Casimir bounds for spins 1/2 on a ring of 13 with third-neighbour bonds

All 13 sites have spin s = 1/2. H = Σ J Sᵢ·Sⱼ over 26 bonds:
J = 4 on 1–4, 1–11, 2–5, 2–12, 3–6, 3–13, 4–7, 5–8, 6–9, 7–10, 8–11, 9–12, 10–13
J = 1 on 1–2, 1–13, 2–3, 3–4, 4–5, 5–6, 6–7, 7–8, 8–9, 9–10, 10–11, 11–12, 12–13
Bound E₀, the lowest of its 8192 energies, by splitting H into solvable pieces.

Bounds are rounded outwards (lower ones down, upper ones up). Gaps, the slack and its shares come from the printed numbers.

If H is a sum of pieces, E₀ is at least the sum of their lowest eigenvalues. S(A) sums the spins on the sites A, so S(A)² = Σ s(s+1) + 2Σ Sᵢ·Sⱼ. Two such spins of sizes a and b, coupled to c (written a ⊗ b → c), have S(A)·S(B) = [c(c+1) − a(a+1) − b(b+1)]/2. Images are under the 26 symmetries generated by (2 13)(3 12)(4 11)(5 10)(6 9)(7 8) and (1 2 3 4 5 6 7 8 9 10 11 12 13).

Minimizing each bond, E₀ ≥ −13×(1/2)×(1/2 + 1) − 13×4×(1/2)×(1/2 + 1) = −48.75. That would need S₁·S(2,4,11,13) = −4×0.75 = −3, below its minimum −1.5.

A star is a site with some of its neighbours. A linear program shares the couplings among stars:
  0.5 S₁·S(2,4,11) ≥ −0.5×(1/2)×(3/2 + 1) = −0.625 [26 images]
  S₁·S(4,11) ≥ −(1/2)×(1 + 1) = −1 [13 images]
Pairs in several pieces get their full J: 2×0.5 = 1 on 1–2; 2×1 + 4×0.5 = 4 on 1–4 (and pairs equivalent by symmetry). So E₀ ≥ −26×0.625 − 13×1 = −29.25. Bicliques such as S(1,3)·S(2,4,13) gain nothing.

S(A)², S(B)² and S(A)·S(B) commute, so mixed pieces are solvable too, bonded or not:
  −(3/100) S₁·S(2,5,7,8,10) + (1/200) S(2,5,7,8,10)² is least at 1/2 ⊗ 3/2 → 2: −(3/100)×(3/4) + (1/200)×(15/4) = −3/800 [26 images]
  −(11/50) S₁·S(2,5,7,8,12) + (7/200) S(2,5,7,8,12)² is least at 1/2 ⊗ 3/2 → 2: −(11/50)×(3/4) + (7/200)×(15/4) = −27/800 [26 images]
  −(1/25) S(1,2,5)·S(7,10,13) + (1/100) S(1,2,5)² + (9/100) S(7,10,13)² is least at 1/2 ⊗ 1/2 → 1: −(1/25)×(1/4) + (1/100)×(3/4) + (9/100)×(3/4) = 13/200 [26 images]
  (69/100) S₁·S(2,4,11) + (23/200) S(2,4,11)² is least at 1/2 ⊗ 3/2 → 1: (69/100)×(−5/4) + (23/200)×(15/4) = −69/160 [26 images]
  −(1/25) S₁·S₃ ≥ −(1/25)×(1/2)×(1/2) = −1/100 [13 images]
  −(1/50) S₁·S₆ ≥ −(1/50)×(1/2)×(1/2) = −1/200 [13 images]
  −(1/25) S₁·S₇ ≥ −(1/25)×(1/2)×(1/2) = −1/100 [13 images]
Pairs in several pieces get their full J: 2×69/100 + 2×7/100 + 2×1/50 + 2×1/100 − 2×3/100 − 2×1/25 − 2×11/50 = 1 on 1–2; 2×23/100 + 2×7/100 + 4×1/100 − 5×1/25 − 2×11/50 = 0 on 1–3; 4×69/100 + 4×9/50 + 6×7/100 + 2×1/50 + 6×1/100 = 4 on 1–4; 2×23/100 + 2×7/100 + 2×1/50 − 4×3/100 − 2×1/25 − 2×11/50 = 0 on 1–5; 4×7/100 + 6×1/100 − 1/50 − 8×1/25 = 0 on 1–6; 2×23/100 + 2×9/50 + 4×7/100 + 2×1/100 − 4×3/100 − 3×1/25 − 4×11/50 = 0 on 1–7 (and pairs equivalent by symmetry). Subtract the squares' s(s+1) terms, (2197/100)×(3/4) = 6591/400. So E₀ ≥ −26×3/800 − 26×27/800 + 26×13/200 − 26×69/160 − 13×1/100 − 13×1/200 − 13×1/100 − 6591/400 = −273/10.

Any state's mean energy bounds E₀ from above. A collinear state with 2, 3, 4, 8, 9, 10 down frustrates 1–11, 1–13, 2–3, 3–4, 5–6, 6–7, 8–9, 9–10, 11–12, 12–13 and gives −12×1 − 4×0.25 + 9×0.25 + 1 = −9.75. In a coupled state Sᵢ acts as gᵢS(A) (projection theorem), with g = 1 at first. Joining A to B adds the energy K times the product S(A)·S(B), where K = Σ J gᵢgⱼ over the bonds between them:
  Align S(2,9) to 1: g = 1/2.
  Align S(7,13) to 1: g = 1/2.
  S(7,13) with S₁₀, 1 ⊗ 1/2 → 1/2: product (0.75 − 2 − 0.75)/2 = −1, K = 2×4×(1/2) = 4, energy −4; g scales by (2 − 1)/0.75 = 4/3 and −1/3.
  S₃ with S₆, 1/2 ⊗ 1/2 → 0: product (0 − 0.75 − 0.75)/2 = −0.75, K = 4, energy −3.
  S₁ with S(7,10,13), 1/2 ⊗ 1/2 → 1: product (2 − 0.75 − 0.75)/2 = 0.25, K = 1×(2/3) = 2/3, energy 1/6; g scales by 1/2 and 1/2.
  S(2,9) with S₁₂, 1 ⊗ 1/2 → 1/2: product (0.75 − 2 − 0.75)/2 = −1, K = 2×4×(1/2) = 4, energy −4; g scales by (2 − 1)/0.75 = 4/3 and −1/3.
  S(1,7,10,13) with S₄, 1 ⊗ 1/2 → 1/2: product (0.75 − 2 − 0.75)/2 = −1, K = 4×(1/2) + 4×(1/3) = 10/3, energy −10/3; g scales by (2 − 1)/0.75 = 4/3 and −1/3.
  S(1,4,7,10,13) with S₈, 1/2 ⊗ 1/2 → 1: product (2 − 0.75 − 0.75)/2 = 0.25, K = 1×(4/9) = 4/9, energy 1/9; g scales by 1/2 and 1/2.
  S(1,4,7,8,10,13) with S₁₁, 1 ⊗ 1/2 → 1/2: product (0.75 − 2 − 0.75)/2 = −1, K = 4×(1/3) + 4×(1/2) + 1×(−1/9) = 29/9, energy −29/9; g scales by (2 − 1)/0.75 = 4/3 and −1/3.
  S(1,4,7,8,10,11,13) with S(2,9,12), 1/2 ⊗ 1/2 → 1: product (2 − 0.75 − 0.75)/2 = 0.25, K = 1×(4/9)×(2/3) + 1×(2/3)×(2/3) + 1×(−4/27)×(2/3) + 1×(−1/3)×(−1/3) + 1×(−1/3)×(8/27) = 53/81, energy 53/324; g scales by 1/2 and 1/2.
  S(1,2,4,7…13) with S₅, 1 ⊗ 1/2 → 1/2: product (0.75 − 2 − 0.75)/2 = −1, K = 2×4×(1/3) + 1×(−1/9) = 23/9, energy −23/9.
So E₀ ≤ −2×4 − 3 + 1/6 − 10/3 + 1/9 − 29/9 + 53/324 − 23/9 = −6373/324, with S = 1/2 carried by S(1,2,4,5,7…13).

method | certified E₀ | relative gap to −21.913
26 bonds | ≥ −48.750 | 122%
+ 143 stars | ≥ −29.250 | 33%
+ 39 bicliques | ≥ −29.250 | 33%
143 pieces as above | ≥ −27.300 | 25%
best mixed pieces found on pairs, ≤ 6 connected sites, stars or bicliques (<0.1 s) | ≥ −27.019 | 23%
SDP, ⟨O†O⟩ ≥ 0 for O linear in the spins (6 moments, <0.1 s) | ≥ −38.659 | 76%
SDP, O quadratic (111 moments, 0.2 s) | ≥ −22.683 | 3.5%
collinear | ≤ −9.750 | 56%
coupled | ≤ −19.669 | 10%
diagonalization (blocks ≤ 572, 0.2 s) | −21.914 to −21.913 | 0

Uncertified ⟨Sᵢ·Sⱼ⟩, averaged over images, in one of the degenerate ground states (coupled state in brackets): 0.016 (0.051) on 1–2, −0.425 (−0.391) on 1–4. The last split's slack, −21.913 + 27.3 = 5.387, divides among its pieces by how far their means in that state (from unrounded correlations) exceed their minima:
piece | mean | minimum | share with images
0.69 S₁·S(2,4,11) + 0.115 S(2,4,11)² | −0.303 | −69/160 | 62%
−0.22 S₁·S(2,5,7,8,12) + 0.035 S(2,5,7,8,12)² | 0.0085 | −27/800 | 20%
−0.04 S(1,2,5)·S(7,10,13) + 0.01 S(1,2,5)² + 0.09 S(7,10,13)² | 0.085 | 0.065 | 10%
−0.03 S₁·S(2,5,7,8,10) + 0.005 S(2,5,7,8,10)² | 0.003 | −3/800 | 3%
−0.04 S₁·S₃ | 0.00004 | −0.01 | 2%
−0.02 S₁·S₆ | −0.00002 | −0.005 | 1%
−0.04 S₁·S₇ | −0.006 | −0.01 | 1%
Rounding makes the shares total 99%.

Diagonalization finds S = 1/2 for the ground state. It puts other total spins, led by 3/2, above −19.892, so at least 2.021 higher.